Proving the ground-state spin of a six-site cluster with nine bonds as the repulsion varies

The six sites have one orbital each, and the nine bonds are 1–2–3–4, 5–6, 1–3, 1–4, 2–4, 2–5 and 3–5. The Hamiltonian is H = −t Σ hᵢⱼ + U Σ nᵢ↑nᵢ↓ + V Σ (nᵢ − 1)(nⱼ − 1), where hᵢⱼ = Σσ (c†ᵢσ cⱼσ + h.c.) hops along a bond. Here t = 1 and V = 1.5 on the bonds, so energies are in units of t.

E(S) is the finite model's lowest energy with six electrons and total spin S. Which spin is lowest at each point of 1 ≤ U ≤ 8?

Lower bounds are rounded down, intervals where the spin is proved are rounded inwards, and those that contain a crossing outwards. Percentages come from the printed intervals.

The one-electron levels are −3.354, −1, 0.476, 1 (twice) and 1.877, so six free electrons close a shell below a gap of 0.524. Values on a grid prove nothing in between, but each E is a minimum of functions linear in U, and so is concave. It therefore lies above the chord through any two lower bounds, between their points, and below the straight line ⟨H(U)⟩ of any one trial state, whose slope is that state's number of doubly occupied sites. The lower bounds below come from verified Cholesky factorizations (the numbers of multiplets are 175 for S = 0 and 189 for S = 1; 0.5 s in all), and the lines from the lowest state at each point, rounded upwards.

U | E(0) ≥ | line above E(0) | E(1) ≥ | line above E(1) | other spins ≥
1 | −8.2736 | −10.5367 + 2.2633U | −7.8658 | −9.3194 + 1.4537U | −5.3659
1.6 | −6.9979 | −9.5152 + 1.5734U | −7.0186 | −9.208 + 1.3685U | −4.8827
2 | −6.3840 | −9.3757 + 1.4959U | −6.4837 | −9.0946 + 1.3055U | −4.5725
3 | −5.1595 | −8.1315 + 0.9908U | −5.2656 | −8.6402 + 1.125U | −3.8476
4 | −4.2917 | −7.3144 + 0.7558U | −4.3318 | −7.5339 + 0.8006U | −3.2098
4.5 | −3.9381 | −6.9129 + 0.6612U | −3.9547 | −7.1452 + 0.7091U | −2.9281
4.7 | −3.8095 | −6.5169 + 0.5761U | −3.8164 | −6.9881 + 0.6749U | −2.8227
5 | −3.6428 | −6.3213 + 0.5358U | −3.6213 | −6.7526 + 0.6263U | −2.6725
6 | −3.1654 | −5.7124 + 0.4246U | −3.0674 | −5.9906 + 0.4873U | −2.2377
8 | −2.4761 | −4.7019 + 0.2783U | −2.2978 | −4.6984 + 0.3001U | −1.6288

The lines above E(0) from U = 6 and 8 meet at U ≈ 6.907, at a height of −2.7797. The nearest rival chord, under E(1), is at −2.7184 there and clears both ends too, so S = 0 on that whole interval. Between U = 1 and 1.6, the chord under E(1) minus the line −10.5367 + 2.2633U above E(0) goes from 0.4076 to −0.10318, which gives S = 0 from 1 up to 1.47. Between U = 4.7 and 5, the chord under E(0) minus the line −6.9881 + 0.6749U above E(1) goes from 0.00657 to −0.0292, which gives S = 1 from 4.7 up to 4.75. The points were chosen one at a time, each near the middle of a long stretch that was still open. Using every interval's chords and the lines from its two ends, they decide this much:

point added | proved | share of the range left open
1 and 8 | S = 0 on (1, 1.27) and (7.66, 8) | 91%
4 | S = 0 on (1, 1.37) and (7.23, 8); S = 1 on (3.93, 4.11) | 81%
6 | S = 0 on (1, 1.37) and (5.54, 8); S = 1 on (3.93, 4.16) | 56%
3 | S = 0 on (1, 1.42) and (5.54, 8); S = 1 on (2.76, 4.16) | 39%
5 | S = 0 on (1, 1.42) and (4.88, 8); S = 1 on (2.76, 4.26) | 28%
2 | S = 0 on (1, 1.46) and (4.88, 8); S = 1 on (1.83, 4.26) | 14%
4.5 | S = 0 on (1, 1.46) and (4.84, 8); S = 1 on (1.83, 4.63) | 8.3%
1.6 | S = 0 on (1, 1.47) and (4.84, 8); S = 1 on (1.58, 4.63) | 4.6%
4.7 | S = 0 on (1, 1.47) and (4.8, 8); S = 1 on (1.58, 4.75) | 2.3%

The singlet and the triplet cross somewhere in 1.47 ≤ U ≤ 1.58. At U = 1.6 their lines' slopes are 1.5734 and 1.3685, so raising U favours the triplet. The triplet and the singlet cross somewhere in 4.75 ≤ U ≤ 4.80. At U = 4.7 their lines' slopes are 0.6749 and 0.5761, so raising U favours the singlet.